An infinite buckled honeycomb sheet of BP, with a cell of 5.9 bohr and model ions

The sheet has two axes of 5.9 bohr at 120°, and each cell holds B at (1/3, 2/3, 0.55) and P at (2/3, 1/3, −0.55), given as two fractions of those axes and a height z in bohr. The atoms are clamped model ions, with Z = 3, r_c = 0.9 for B, and Z = 5, r_c = 0.9 for P. They repel as point charges, and attract an electron by −Z[erf(2r/r_c + 2) + erf(2r/r_c − 2)]/2r. Electrons, N = 8 per cell, move in all of three-dimensional space with kinetic energy p²/2 and repulsion 1/r (atomic units). Bound the ground-state energy per cell, e, in the limit of large periodic supercells. Then do the same for a second geometry (checkerboard sheet), with N = 8. That sheet has two perpendicular axes of 5.2 bohr, and each cell holds B at (0, 0, 0) and P at (1/2, 1/2, 0), given as two fractions of those axes and a height z in bohr.

Bounds are rounded outwards (lower ones down, upper ones up). Gaps, percentages and bounds on energy differences come from the printed numbers.

From below. Replace the repulsion by erf(r/s)/r with s = 1.5, which is smaller and has a positive Fourier transform. Its energy then lies above its tangent at any reference charge (Onsager). Neutralize each ion by Gaussian clouds ∝ exp(−r²/w²), with the charges B 3 (w = 1.9); P 5 (w = 1.8). The electrons become independent, and a cloud of charge q adds q erf(r/√(w² + s²))/r to its ion's potential, which makes it short-ranged:

r | 0.4 | 0.9 | 2 | 3 | 4
B | 0.95 | −0.33 | −0.36 | −0.080 | −0.015
P | 1.7 | −0.48 | −0.57 | −0.12 | −0.020

The constants per cell are −N/(s√π) = −3.009 for the electrons' self-energy, −6.424 for the clouds', and 1.272 from the leftover repulsions Σqq′ erfc(d/√(w² + w′² + s²))/d between sites at distance d. They come from these pairs, at unrounded d:

pair | d | number per cell | energy
B–P | 3.580 | 3 | 1.173
B–B | 5.900 | 3 | 0.031
P–P | 5.900 | 3 | 0.060
B–P | 6.901 | 3 | 0.008
others | – | – | 0.0002

Neumann walls can only lower the levels, so cut space at a centred slab of thickness 12. Outside it the potential exceeds −0.0011, so nothing there lies below the Fermi level, −0.0236. Each screened ion's potential is negative from the walls on, so adding its mirror images lowers the potential inside and makes it periodic. Those bands are certified with 915 cosine and plane waves, where a Schur complement for the others costs 0.0027, and on 144 k-points, where concavity in k costs 0.014. With both allowances they sum to at least −2.251, and the occupied ones, with all but the farthest waves' part of that complement, are:

band | near k = 0 | sampled range | electrons | energy
1 | −0.638 | −0.638 to −0.479 | 2 | −1.107
2 | −0.211 | −0.394 to −0.193 | 2 | −0.606
3 | −0.024 | −0.276 to −0.024 | 2 | −0.339
4 | −0.024 | −0.149 to −0.024 | 2 | −0.185
The energies total −2.237. Concavity, the farthest waves and rounding take off another 0.014.

From above. Take Bloch orbitals that vanish on the walls (854 waves, periodic parts frozen around each of 36 k-points). Confining the electric field to the slab can only raise its energy (Thomson), which bounds the electrostatics by an Ewald sum over mirror images, whose cores only repel. The freezing damps exchange at separation r by no more than a factor 1 − (r/16)², and what lies beyond is negative and dropped.

trial state | kinetic | ions and Hartree ≤ | exchange ≤ | e ≤ | time
unpolarized | 3.667 | −9.472 | −2.284 | −8.08 | 6 s

The lower bound depends on the clouds as follows, each with its own s. The sums list the three constants in the order above, and gaps are relative to the trial state's exchange energy.

clouds | s | constants + bands | e ≥ | gap to −8.08, over 2.284 | time
points (w = 0) | 2.3 | −1.962 − 8.340 + 0.354 − 1.840 | −11.79 | 162% | 3 s
B 3 (w = 1.9); P 5 (w = 1.8) | 1.5 | −3.009 − 6.424 + 1.272 − 2.251 | −10.42 | 102% | 2 s

At fixed clouds, s trades two losses, measured here in the best trial state: the dropped repulsion erfc(r/s)/r, mirror images included, and the energy of the density's fluctuations about its mean.

s | dropped repulsion | fluctuations | constants + bands | e ≥
0.68 | 0.184 | 4.51 | −6.638 − 7.185 + 0.803 − 0.523 | −13.55
1 | 0.408 | 2.54 | −4.514 − 6.928 + 0.939 − 0.892 | −11.40
1.5 | 0.956 | 1.28 | −3.009 − 6.424 + 1.272 − 2.251 | −10.42
1.9 | 1.56 | 0.831 | −2.376 − 5.983 + 1.656 − 3.934 | −10.64
2.2 | 2.11 | 0.630 | −2.052 − 5.654 + 2.015 − 5.369 | −11.06

The walls can also be moved in. The spreads are the electrons' uncertified rms z.

slab | potential outside ≥ | e ≥ (Neumann) | spread | e ≤ (Dirichlet) | spread
8 | −0.061 | −10.49 | some at the floor | −7.99 | 1.33
10 | −0.0090 | −10.43 | 1.44 | −8.07 | 1.42
12 | −0.0011 | −10.42 | 1.42 | −8.08 | 1.46

So −10.42 ≤ e ≤ −8.08, a gap of 0.293 per electron. Per cell it is 102% of the trial exchange energy and 29% of the upper bound's size. Narrowing the slab to 8 costs 0.07 below and 0.09 above, and there the proved floor outside, which is not sharp, limits the Fermi level. At s = 1.5 the two losses make up 40.9% and 54.7% of the gap, and the band sum's allowances 0.7%, which leaves 3.7% for the rest.

The second sheet. With s = 1.5 and the clouds B 3 (w = 1.9); P 5 (w = 1.8), the pair terms include 1.383 from 4 B–P at 3.677, 0.058 from 2 B–B at 5.200, 0.123 from 2 P–P at 5.200, 0.002 from 2 B–B at 7.354 and 0.003 from 2 P–P at 7.354. In a slab of 11, the floor outside is −0.0016 and the bands fill to −0.0368:

band | parity | near k = 0 | sampled range | electrons | energy
1 | even in z | −0.719 | −0.719 to −0.417 | 2 | −1.219
2 | even in z | −0.098 | −0.503 to −0.098 | 2 | −0.714
3 | even in z | −0.091 | −0.374 to 0.038 | 1.67 | −0.286
4 | even in z | 0.017 | −0.262 to 0.142 | 0.48 | −0.063
5 | odd in z | −0.242 | −0.242 to 0.017 | 1.85 | −0.269
The energies total −2.551. Concavity, the farthest waves and rounding take off another 0.024.

trial state | kinetic | ions and Hartree ≤ | exchange ≤ | e ≤ | time
unpolarized | 3.899 | −9.543 | −2.334 | −7.97 | 7 s

clouds | s | constants + bands | e ≥ | gap to −7.97, over 2.334 | time
points (w = 0) | 2.3 | −1.962 − 8.340 + 0.406 − 2.107 | −12.01 | 173% | 0.6 s
B 3 (w = 1.9); P 5 (w = 1.8) | 1.5 | −3.009 − 6.424 + 1.571 − 2.575 | −10.44 | 106% | 0.9 s

s | dropped repulsion | fluctuations | constants + bands | e ≥
0.68 | 0.203 | 4.47 | −6.638 − 7.185 + 0.968 − 0.617 | −13.48
1 | 0.457 | 2.51 | −4.514 − 6.928 + 1.142 − 1.050 | −11.35
1.5 | 1.09 | 1.27 | −3.009 − 6.424 + 1.571 − 2.575 | −10.44
1.9 | 1.80 | 0.826 | −2.376 − 5.983 + 2.062 − 4.479 | −10.78
2.2 | 2.44 | 0.628 | −2.052 − 5.654 + 2.519 − 6.118 | −11.31

slab | potential outside ≥ | e ≥ (Neumann) | spread | e ≤ (Dirichlet) | spread
7 | −0.088 | −10.56 | some at the floor | −7.80 | 1.20
9 | −0.014 | −10.46 | 1.33 | −7.95 | 1.31
11 | −0.0016 | −10.44 | 1.31 | −7.97 | 1.35

So −10.44 ≤ e ≤ −7.97, a gap of 0.309 per electron. Per formula unit, the second energy minus the first lies between −2.36 and 2.45, though the upper bounds alone differ by 0.11.